Temple and Lehmann bounds for the cubic soft-core Coulomb potential in the p wave

In the continuum in three dimensions, H = −½∇² + V(r) in atomic units, with V(r) = −1/(r³ + 8)^(1/3). Bound the lowest level E with ℓ = 1, using N-term polynomials in r times r² e^(−0.4r) or in r² times r² e^(−0.035r²) as reduced radial functions. Errors are relative to the binding energy.

Bounds are rounded outwards (lower ones down, upper ones up), and Temple's parameter ρ is rounded down. Errors and the gap come from the printed numbers.

Temple's bound, E ≥ ⟨H⟩ − σ²/(ρ − ⟨H⟩) with σ² = ⟨H²⟩ − ⟨H⟩², follows from (H − E)(H − ρ) ≥ 0. It needs a ρ above ⟨H⟩ and no higher than the rest of this sector's spectrum. Interval arithmetic shows V ≥ −0.00127 − 0.985/r. That Coulomb potential, a constant plus ½[−b/r] with b = 1.97, adds ½[−b²/(2n + 4)²] to that constant for n nodes. It therefore has its second level at −0.00127 + ½[−(1.97/6)²] ≈ −0.05517, so take ρ = −0.056. For reference, node counting gives −0.108004086 < E < −0.108004085. The tables give the N-term Ritz upper bound, that state's variance and Temple bound, and Lehmann's lower bound. Brackets give errors from the middle of the node count's interval.

For u = r² e^(−0.4r), Hu/u = 0.8/r − 0.08 − 1/(8 + r³)^(1/3). ⟨1/r⟩ = 1/5 = 0.2 and ⟨1/(8 + r³)^(1/3)⟩ ≈ 0.18702868, so ⟨H⟩ ≈ −0.10702868. The square is 0.64/r² − 0.128/r + 0.0064 − 1.6/(r(8 + r³)^(1/3)) + 0.16/(8 + r³)^(1/3) + 1/(8 + r³)^(2/3), so ⟨H²⟩ ≈ 0.034133333 − 0.025600000 + 0.006400000 − 0.074019864 + 0.029924588 + 0.041585897 ≈ 0.012423954 and σ² ≈ 0.00096882. Temple subtracts 0.00096882/0.051029 ≈ 0.01899.
With u normalized and ru added, the matrices of 1, H and H² are S ≈ [[1, 6.25], [6.25, 46.875]], H ≈ [[−0.107029, −0.667135], [−0.667135, −4.39006]] and G ≈ [[0.012424, 0.0687779], [0.0687779, 0.461459]]. From the unrounded entries, Ritz's equation is λ² + 0.1366834λ + 0.003173489 ≈ 0. Lehmann's bound, the best Temple bound in the span, is the root below ρ of det(G − ρH − λ(H − ρS)), here λ² − 0.2307995λ − 0.03801321 ≈ 0.
N | Ritz | its σ² | its Temple bound | Lehmann
1 | −0.10702 (0.91%) | 0.000969 | −0.127 (18%) | −0.127 (18%)
2 | −0.10703 (0.90%) | 0.00102 | −0.128 (19%) | −0.1112 (3.0%)
3 | −0.10761 (0.36%) | 0.000437 | −0.1161 (7.5%) | −0.1106 (2.4%)
4 | −0.10788 (0.11%) | 0.000139 | −0.1106 (2.4%) | −0.10876 (0.70%)
6 | −0.1079963 (0.0072%) | 7.00×10⁻⁶ | −0.10814 (0.13%) | −0.108088 (0.078%)
8 | −0.10800332 (0.00071%) | 5.65×10⁻⁶ | −0.10812 (0.11%) | −0.108076 (0.067%)
At N = 8 (2.0 s), the Ritz state's innermost 1% of probability carries 94% of σ², and its outermost 1% carries under 1%. The node count's ρ = −0.0505 would take Lehmann's bound to −0.108051 (0.043%).

For u = r² e^(−0.035r²), Hu/u = 0.175 − 0.00245r² − 1/(8 + r³)^(1/3). ⟨r²⟩ = 250/7 ≈ 35.71429 and ⟨1/(8 + r³)^(1/3)⟩ ≈ 0.1902515, so ⟨H⟩ ≈ −0.1027515. The square is 0.030625 − 0.0008575r² + 0.0000060025r⁴ − 0.35/(8 + r³)^(1/3) + 0.0049r²/(8 + r³)^(1/3) + 1/(8 + r³)^(2/3), so ⟨H²⟩ ≈ 0.03062500 − 0.03062500 + 0.01071875 − 0.06658804 + 0.02733942 + 0.04028746 ≈ 0.0117576 and σ² ≈ 0.0011997. Temple subtracts 0.0011997/0.046752 ≈ 0.02566.
Adding r²u gives S ≈ [[1, 35.7143], [35.7143, 1785.71]], H ≈ [[−0.102752, −3.70447], [−3.70447, −138.505]] and G ≈ [[0.0117576, 0.422733], [0.422733, 16.7826]]. From the unrounded entries, Ritz's equation is λ² + 0.112473λ + 0.000996530 ≈ 0. Lehmann's is λ² + 0.0730523λ − 0.00709734 ≈ 0.
N | Ritz | its σ² | its Temple bound | Lehmann
1 | −0.1027 (4.9%) | 0.00120 | −0.129 (19%) | −0.129 (19%)
2 | −0.1027 (4.9%) | 0.00120 | −0.129 (19%) | −0.129 (19%)
3 | −0.10716 (0.78%) | 0.000409 | −0.1152 (6.7%) | −0.1140 (5.6%)
4 | −0.10719 (0.75%) | 0.000381 | −0.1147 (6.2%) | −0.1136 (5.2%)
6 | −0.10782 (0.17%) | 0.000136 | −0.1105 (2.3%) | −0.1101 (1.9%)
8 | −0.107955 (0.045%) | 0.0000513 | −0.10895 (0.88%) | −0.10882 (0.76%)
At N = 8 (1.9 s), the Ritz state's innermost 1% of probability carries 32% of σ², and its outermost 1% carries 7%.

With ρ = −0.056, the tables give at best −0.108076 ≤ E ≤ −0.10800332, a gap of 0.067%.